Temple's inequality by Wick ordering in two dimensions

A particle in two dimensions has H = −∇² + V with V = x⁴/5 − x²y²/4 + y⁴ + x²y/2 + x² + y² (ħ²/2m = 1). E₀ is its lowest energy. Enclose E₀ from the mean and variance of H in a Gaussian.

Bounds are rounded outwards (lower ones down, upper ones up), and energy variances are rounded up. Gaps and percentages come from the rounded numbers as printed.

The ground state is unchanged by every reversal of coordinates that keeps V; let E₁ be the next such level. With V₀ = 9x²/16 + 9y²/4,
  V − V₀ = (1/5)(x² − 5y²/4 + 15/32)² + (11/16)(y² − 65/88)² + (1/4)(xy + x)² − 295/704
V₀'s first such excited state is the one that grows as x² times its Gaussian, at 3/4 + 3/2 + 3/2 + 3/2 = 21/4, so E₁ ≥ 21/4 − 295/704 > 24/5 = ρ. If E₁ ≥ ρ, then (H − E₀)(H − ρ) ≥ 0, so a state of mean energy η < ρ and variance σ² gives Temple's bounds η − σ²/(ρ − η) ≤ E₀ ≤ η.

If a Gaussian φ² gives x the variance α, the Wick powers :x²: = x² − α, :x³: = x³ − 3αx and :x⁴: = x⁴ − 6αx² + 3α² are orthogonal, with ⟨(:xⁿ:)²⟩ = n!αⁿ. Mixed powers are their products. In them, the constant term of Hφ/φ is η and the rest gives σ².

Take φ = e^(−x²/2 − y²), with variances (1/2, 1/4). Then
  Hφ/φ = x⁴/5 − x²y²/4 + y⁴ + x²y/2 − 3y² + 3
    = (1/5):x⁴: − (1/4):x²y²: + :y⁴: + (1/2):x²y: + (43/80):x²: − (13/8):y²: + (1/4):y: + 409/160
  σ² = (1/5)²(3/2) + (1/4)²(1/16) + (3/32) + (1/2)²(1/8) + (43/80)²(1/2) + (13/8)²(1/8) + (1/4)²(1/4) ≤ 0.68
with 49% of that from :y²:. So η = 409/160 and E₀ ≥ 409/160 − 0.68/(24/5 − 409/160) > 2.253.

Take φ = e^(−2x²/3 − 5y²/6), with variances (3/8, 3/10). Then
  Hφ/φ = x⁴/5 − x²y²/4 + y⁴ + x²y/2 − 7x²/9 − 16y²/9 + 3
    = (1/5):x⁴: − (1/4):x²y²: + :y⁴: + (1/2):x²y: − (29/72):x²: − (103/1440):y²: + (3/16):y: + 2001/800
  σ² = (1/5)²(243/512) + (1/4)²(81/1600) + (243/1250) + (1/2)²(27/320) + (29/72)²(9/32) + (103/1440)²(9/50) + (3/16)²(3/10) ≤ 0.295
with 66% of that from :y⁴:. So η = 2001/800 and E₀ ≥ 2001/800 − 0.295/(24/5 − 2001/800) > 2.372.

So 2.372 ≤ E₀ ≤ 2.502, a gap of 5.3% of the zero-point energy. Numerically (uncertified) E₀ ≈ 2.4702. On the same scale the lower bounds 2.253 and 2.372 miss it by 8.8% and 4.0%, and the upper bounds 2.557 and 2.502 by 3.5% and 1.3%.